Freezing one spin at a time: a lower bound for an acyclic C₁₄H₁₆ dianion in the Hubbard model

The neutral parent is C₁₄H₁₆, with the SMILES [CH2]C(=C)C=CC=CC=CC=CC([CH2])=C. Its 14 carbons, numbered in that order, have one π orbital each, and the 13 bonds are 1–2–3, 4–5–…–13, 2–4 and 12–14. The Hamiltonian is H = −t Σ hᵢⱼ + U Σ nᵢ↑nᵢ↓, where hᵢⱼ = Σσ (c†ᵢσ cⱼσ + h.c.) hops along a bond. Here t = 1 and U = 2, so energies are in units of t.

We bound E₀, the lowest energy of this finite lattice model with 16 π electrons, from below using only 14×14 matrices.

Bounds are rounded outwards (lower ones down, upper ones up), unless marked “about”. Gaps and percentages come from the printed numbers.

The Hückel levels are ±2, ±1.9190, ±1.6825, ±1.3097, ±0.8308, ±0.2846 and 0 (twice), so 16 free electrons close a shell below a gap of 0.2846. Minimizing the one-body part and the interaction separately gives about −12.05. From above, the best determinant found, which breaks spin symmetry with |n↑ − n↓| up to 0.70, gives −7.012 and a matrix-product state of bond dimension 200 gives E₀ ≤ −7.703, a correlation energy of 0.691.

Every multiplet has a state with eight electrons of each spin. Write H = H↑ + H↓, where H↑ has the up spins' one-body terms and half of the interaction. The down electrons don't move in H↑ (a Falicov–Kimball model), so its minimum is found by freezing them on eight atoms, raising those by 1, and filling the lowest eight levels. H↓ has the same minimum. There are 3,003 patterns, in 827 symmetry classes, and all were bounded in interval arithmetic in 0.08 s. These are the lowest eight and the highest two. A bond is cut if just one of its ends holds a frozen electron.

frozen on | equivalent patterns | bonds cut | moving electrons there | energy ≥
{2, 4, 5, 6, 7, 8, 10, 12} | 2 | 8 | 3.15 | −4.4991
{2, 5, 6, 7, 8, 9, 10, 12} | 1 | 8 | 3.14 | −4.4876
{2, 4, 5, 6, 8, 9, 10, 12} | 2 | 8 | 3.18 | −4.4690
{2, 4, 5, 6, 8, 10, 11, 12} | 2 | 8 | 3.21 | −4.4420
{2, 4, 5, 7, 8, 9, 10, 12} | 2 | 8 | 3.22 | −4.4372
{2, 4, 6, 7, 8, 9, 10, 12} | 2 | 8 | 3.24 | −4.4347
{1, 2, 4, 5, 6, 8, 10, 12} | 4 | 9 | 3.17 | −4.4116
{2, 4, 5, 7, 8, 9, 11, 12} | 2 | 8 | 3.28 | −4.3995
{1, 3, 4, 6, 7, 8, 13, 14} | 2 | 8 | not unique | −3.4781
{1, 3, 4, 5, 6, 11, 13, 14} | 2 | 8 | not unique | −3.4605

With {2, 4, 5, 6, 7, 8, 10, 12} frozen, the filled levels are −1.507, −1.238, −1.097, −0.618, −0.255, 0 (twice) and 0.216, and the next is 0.980. Before rounding, the filled levels add up to the table's first energy, so E₀ ≥ 2×(−4.4991) = −8.9982. That closes 70% of the distance from −12.05 to the upper bound and leaves 187% of the correlation energy.

Nothing yet makes the frozen and the moving electrons share one density, as the two spins do at Sᶻ = 0 in any multiplet. Adding Σ wᵢ(nᵢ↑ − nᵢ↓) to H↑ and subtracting it from H↓ leaves H unchanged, and keeps the halves mirror images. A moving electron now pays wᵢ and a frozen one −wᵢ. The table gives mean densities per spin and atom for the pattern above, each rounded on its own, and tuned values of w, with w₁ = 0.

equivalent atoms | frozen | moving | trial state | w
1, 3, 13, 14 | 0 | 0.85 | 0.54 | 0
2, 12 | 1 | 0.36 | 0.53 | −0.19
4, 11 | 1/2 | 0.60 | 0.63 | −0.11
5, 10 | 1 | 0.38 | 0.57 | −0.15
6, 9 | 1/2 | 0.55 | 0.61 | −0.12
7, 8 | 1 | 0.42 | 0.58 | −0.14

lowest patterns now | bonds cut | filled levels' sum ≥ | Σw over the pattern | energy ≥
{1, 4, 6, 7, 8, 9, 11, 13} | 8 | −4.8437 | −0.74 | −4.1037
{1, 3, 4, 5, 6, 7, 9, 12} | 9 | −4.9331 | −0.83 | −4.1031
{1, 4, 5, 6, 7, 9, 11, 13} | 8 | −4.8530 | −0.75 | −4.1030
{1, 3, 4, 5, 7, 10, 12, 13} | 10 | −4.8424 | −0.74 | −4.1024
{1, 3, 4, 5, 7, 9, 10, 12} | 11 | −4.9593 | −0.86 | −4.0993
{1, 2, 3, 4, 5, 7, 9, 12} | 8 | −4.9991 | −0.9 | −4.0991

So E₀ ≥ 2×(−4.1037) = −8.2074, and the gap shrinks by 61%, to 73% of the correlation energy. For other U and electron numbers N the same steps give:

U | N | a lowest pattern at w = 0 | bonds cut | E₀ ≥ | with tuned w | E₀ ≤ (determinant)
−4 | 16 | {1, 3, 4, 6, 8, 10, 13, 14} | 12 | −40.424 | −40.263 | −37.735
0.5 | 16 | {2, 4, 5, 6, 7, 8, 10, 12} | 8 | −14.121 | −13.798 | −13.684
4 | 16 | {2, 5, 6, 7, 8, 9, 10, 12} | 8 | −3.207 | −2.201 | 0.305
8 | 16 | {2, 5, 6, 7, 8, 9, 10, 12} | 8 | 6.650 | 7.625 | 10.766
16 | 16 | {2, 5, 6, 7, 8, 9, 10, 12} | 8 | 24.099 | 24.572 | 27.751
2 | 14 | {1, 3, 4, 6, 8, 10, 12} | 13 | −11.494 | −11.494 | −9.917
2 | 18 | {2, 4, 5, 6, 7, 8, 9, 10, 12} | 6 | −5.707 | −4.584 | −3.678